Building the Kantorovich potential of three electrons on 10 sites of a honeycomb lattice

A finite lattice model has three electrons, at most one per site. Along two unit vectors at 60°, the sites are A (3,0), B (5,0), C (3,1), D (4,1), E (1,2), F (2,2), G (0,3), H (2,3), J (0,4), K (1,4):

     A   B
      C D
   E F
  G   H
   J K

The Coulomb pair energy 60/r is rounded to w = 60, 35, 30, 23, 20, 17, 17, 15, 14, 13 at squared distances r² = 1, 3, 4, 7, 9, 12, 13, 16, 19, 21. The mean occupations are ρ = A 0.4, B 0.5, C 0.3, D 0.4, E 0.3, F 0.3, G 0.2, H 0.2, J 0.2, K 0.2. A plan is a mixture of configurations (lists of occupied sites) with these means, and V is the least mean repulsion of any plan. No quantum state with these occupations has less.

The pair energies are
   B  C  D  E  F  G  H  J  K
A 30 60 35 30 35 20 23 17 17
B    35 60 17 23 14 20 13 15
C       60 35 60 23 35 20 23
D          23 35 17 30 17 20
E             60 60 35 35 30
F                35 60 30 35
G                   30 60 35
H                      35 60
J                         60

Given any potential u on the sites, call a configuration's repulsion minus its sum of u its net energy. If c is the lowest of the 120 net energies, averaging gives V ≥ c + Σ u_i ρ_i. Start from the potential of ρ less the one unit of charge nearest the site (its own first), rounded: u = A 53, B 43, C 72, D 60, E 53, F 66, G 42, H 55, J 39, K 42. The lowest is BCJ, with c = 68 − 43 − 72 − 39 = −86, so V ≥ −86 + 159.6 = 73.6.

If every lowest configuration has at most k electrons in a set S, but ρ(S) > k, raising u on S by δ gains δ(ρ(S) − k), until a fuller configuration ties. Each step scans many sets for an S with a large gain. It lists the configurations that are lowest, then one that ties with them soonest and its present net energy. A site written twice counts double, and is raised by 2δ.
1. S = AEFH has ρ = 1.2 but gets none from BCJ. ADG has 1 there, at 72 − 53 − 60 − 42 = −83, so δ = 3. Now u = (56, 43, 72, 60, 56, 69, 42, 58, 39, 42), c = −86, V ≥ 77.2.
2. S = ACEF has ρ = 1.3 but gets 1 from ADG, ADH, ADJ, ADK, BCJ, DEH, DFJ. ADE has 2 there, at 88 − 56 − 60 − 56 = −84, so δ = 2. Now u = (58, 43, 74, 60, 58, 71, 42, 58, 39, 42), c = −88, V ≥ 77.8.
3. S = BFGHK has ρ = 1.4 but gets at most 1 from ADE, ADG, ADH, ADJ, ADK, BCE, BCJ, DEH, DFJ. BCG has 2 there, at 72 − 43 − 74 − 42 = −87, so δ = 1. Now u = (58, 44, 74, 60, 58, 72, 43, 59, 39, 43), c = −89, V ≥ 78.2.
4. S = ACEFGHJK has ρ = 2.1 but gets 2 from ADG, ADH, ADK, BCE, BCG, BCJ, BEH, BFJ, DEH, DFJ. CGH has 3 there, at 88 − 74 − 43 − 59 = −88, so δ = 1. Now u = (59, 44, 75, 60, 59, 73, 44, 60, 40, 44), c = −91, V ≥ 78.3.
5. S = AABCEFFGHK has ρ = 3.1 but gets at most 3 from ADG, ADH, ADK, BCE, BCG, BCJ, BEH, BFJ, CGH, DEH, DFJ. ABH has 4 there, at 73 − 59 − 44 − 60 = −90, so δ = 1. Now u = (61, 45, 76, 60, 60, 75, 45, 61, 40, 45), c = −94, V ≥ 78.4.
6. S = BCDDEFFGHK has ρ = 3.1 but gets at most 3 from ABH, ADG, ADH, ADK, AEH, AFJ, AFK, AGH, BCE, BCG, BEH, BFJ, CGH. DFG has 5 there, at 87 − 60 − 75 − 45 = −93, so δ = 1/2 = 0.5. Now u = (61, 45.5, 76.5, 61, 60.5, 76, 45.5, 61.5, 40, 45.5), c = −95.5, V ≥ 78.45.

The lowest configurations can now be mixed into ρ, and such a plan attains the bound:
probability | configuration | repulsion | sum of u
0.25 | BCE | 35 + 17 + 35 = 87 | 182.5
0.2 | BFJ | 23 + 13 + 30 = 66 | 161.5
0.15 | ADK | 35 + 17 + 20 = 72 | 167.5
0.1 | ADG | 35 + 20 + 17 = 72 | 167.5
0.1 | ADH | 35 + 23 + 30 = 88 | 183.5
0.05 | AFK | 35 + 17 + 35 = 87 | 182.5
0.05 | BEH | 17 + 20 + 35 = 72 | 167.5
0.05 | CGH | 23 + 35 + 30 = 88 | 183.5
0.05 | DFG | 35 + 17 + 35 = 87 | 182.5
Hence V = 0.25·87 + 0.2·66 + 0.15·72 + 0.1·72 + 0.1·88 + 0.05·87 + 0.05·72 + 0.05·88 + 0.05·87 = 78.45, which is 55.05 below the mean field, Σ_{i<j} w_ij ρ_i ρ_j = 133.5. Relative to that 55.05, the gap was 8.8% initially, 2.3% after step 1, 0.45% after step 3 and 0.091% after step 5.

Since c doesn't depend on ρ, the same u is a tangent bound for every other density:
charge moved | tangent bound | exact | an optimal plan
0.1 from D to A | 78.45 + 0.1·0 = 78.45 | 78.5 | 0.2 BCE + 0.1 ADG + 0.1 ADH + 0.1 ADK + 0.1 AFJ + 0.1 AFK + 0.1 BCG + 0.1 BEH + 0.1 BFJ
0.1 from H to G | 78.45 − 0.1·16 = 76.85 | 76.85 | 0.25 BCE + 0.2 ADG + 0.2 BFJ + 0.15 ADK + 0.05 AFK + 0.05 BEH + 0.05 CGH + 0.05 DFG
0.3 from E to K | 78.45 − 0.3·15 = 73.95 | 74.2 | 0.3 ADK + 0.2 BFJ + 0.1 ADH + 0.1 BCG + 0.1 BCK + 0.1 BFK + 0.1 CGH
0.4 from B to G | 78.45 + 0.4·0 = 78.45 | 79.6 | 0.2 ADG + 0.2 AGH + 0.2 CEK + 0.2 DFG + 0.1 BFJ + 0.1 CEJ